Zero-point energy of ¹¹B¹H⁻ from local energies

The ²Π state of ¹¹B¹H⁻, not rotating and with electron spin ignored, is modelled in cm⁻¹ on the whole line by

H = −65.91 d²/dx² + V, V = 17000y² − 100y³ + 600y⁴, y = 1 − e⁻ˣ < 1.

Here x = 1.9(r − 1.257) for a bond length r in Å, and the reduced mass 0.9233 u gives the kinetic coefficient K = 65.91. V was fitted to CCSD(T)/def2-TZVPPD energies from 1.00 to 1.76 Å (rms error 6 cm⁻¹ about its unrounded minimum) and made to keep a single well outside that range; the rounded numbers define H.

Enclose the lowest eigenvalue E₀, and test the spectroscopic formulas for ¹¹B¹H⁻ against it. All claims are about this model, not about experiment.

Bounds, including any figure marked "at least", are rounded outwards (lower ones down, upper ones up). Slacks and percentages come from the printed numbers.

Expanding, V = 17000(x² − 1.006x³ + 0.6275x⁴ + …). Perturbation theory then gives levels Y₀₀ + ωₑ(v + ½) − ωₑxₑ(v + ½)², with ωₑ = 2√(65.91·17000) = 2117.0451, ωₑxₑ = 63.0065 and Dunham's constant Y₀₀ = 0.9203.

A Morse curve D(y − η)² has levels (2v + 1)√(KD)(1 − η) − K(v + ½)². With D = 17030 and η = 8×10⁻⁵, V minus that curve is about −0.000109 + 2.725y − 30y² − 100y³ + 600y⁴, which is at least −0.6 (lowest at y = 0.216). So

E₀ ≥ √(65.91·17030)·0.99992 − 65.91/4 − 0.6 ≥ 1042.2.

For A = d/dx + W(y), H = K A†A + U with U = V − KW² + K(1 − y)dW/dy, so E₀ ≥ min U. A linear W repeats the Morse comparison. A term wy² in W would cancel the −100y³ at w ≈ −0.0472, and keeps U bounded below for |w| < √(600/65.91) = 3.02. Take

W = −0.5029 + 16.08y − 0.046y²,
U ≈ 1043.16 + 0.08331y − 39.1y² − 2.495y³ + 599.9y⁴.

U has minima 1042.53 at y = −0.180 and 1042.53 at y = 0.182, so E₀ ≥ 1042.5. That removes 21% of the Morse bound's slack. It is still 1.1 under the best upper bound below, 1043.64716. In an uncertified grid solution the discarded K⟨A†A⟩ accounts for 0.0036 cm⁻¹, and the rest is the mean of U above the bound.

From above, take φ = exp(−15.6x − 16.1e⁻ˣ). Integrating by parts, 32.2⟨yⁿ⁺¹⟩ = (1 − n)⟨yⁿ⟩ + n⟨yⁿ⁻¹⟩, so ⟨y⟩ = 0.03106, ⟨y²⟩ = 0.031055901, ⟨y³⟩ = 0.0009645 and ⟨y⁴⟩ = 0.00283350. The kinetic energy is 65.91·15.6/2, and

E₀ ≤ ⟨H⟩ ≈ 514.09800 + 527.95031 − 0.09645 + 1.70010, at most 1043.6520.

The local energy Hφ/φ ≈ 1044.7 − 84.53y² − 100y³ + 600y⁴ has variance σ² = 29.060. Also V ≥ 17100y² − 8, which puts E₁ above 3028. Temple's inequality, E₀ ≥ ⟨H⟩ − σ²/(E₁ − ⟨H⟩), then lowers ⟨H⟩ by 29.060/(3028 − 1043.6520) ≈ 0.01464, to E₀ ≥ 1043.6373.

Now multiply φ by a polynomial F(y). Any positive ψ gives Barta's bound E₀ ≥ min Hψ/ψ, which is the factorization with W = −ψ′/ψ; a linear program chooses F for it. Temple's bound uses the F of lowest energy (Ritz's). Each slack is the distance below 1043.64716, relative to the anharmonic shift |E₀ − ωₑ/2| = 14.9.

degree ≤ | Barta | slack | Temple | slack | Ritz (upper) | time
0 | 1038.9 | 32% | 1043.6373 | 0.066% | 1043.6520 | 200 ms
2 | 1042.1 | 10% | 1043.6402 | 0.047% | 1043.6489 | 400 ms
4 | 1042.79 | 5.8% | 1043.64690 | 0.0017% | 1043.64721 | 800 ms
6 | 1043.580 | 0.45% | 1043.64714 | 0.00013% | 1043.64716 | 500 ms
8 | 1043.6393 | 0.053% | 1043.64715 | 6.7×10⁻⁵% | 1043.64716 | 800 ms

Barta's certificate for degree ≤ 4 is F = 1 + 0.00374y + 0.0111y² + 0.0307y³ + 0.0042y⁴. Its local energy dips to 1042.799 at y = −0.199 and 1042.799 at y = 0.153, while φ has an rms width of 0.17 in y. Sturm's theorem shows that neither F nor (H − 1042.79)(Fφ)/φ has a root with y ≤ 1.

Barta's bound passes Temple's for φ alone at degree 8. For ¹¹B¹H⁻ the best enclosure is 1043.64715 ≤ E₀ ≤ 1043.64716 cm⁻¹. Hence ωₑ/2 = 1058.5 is too high by at least 14, ωₑ/2 − ωₑxₑ/4 = 1042.771 is too low by at least 0.87 and ωₑ/2 − ωₑxₑ/4 + Y₀₀ = 1043.6912 is too high by at least 0.044.

Gaps and ratios use the printed bounds unless stated. Intermediate decimals and uncertified values are each rounded from full precision. The final lower bound is the table's at degree 8, and the worked certificates are lower rungs.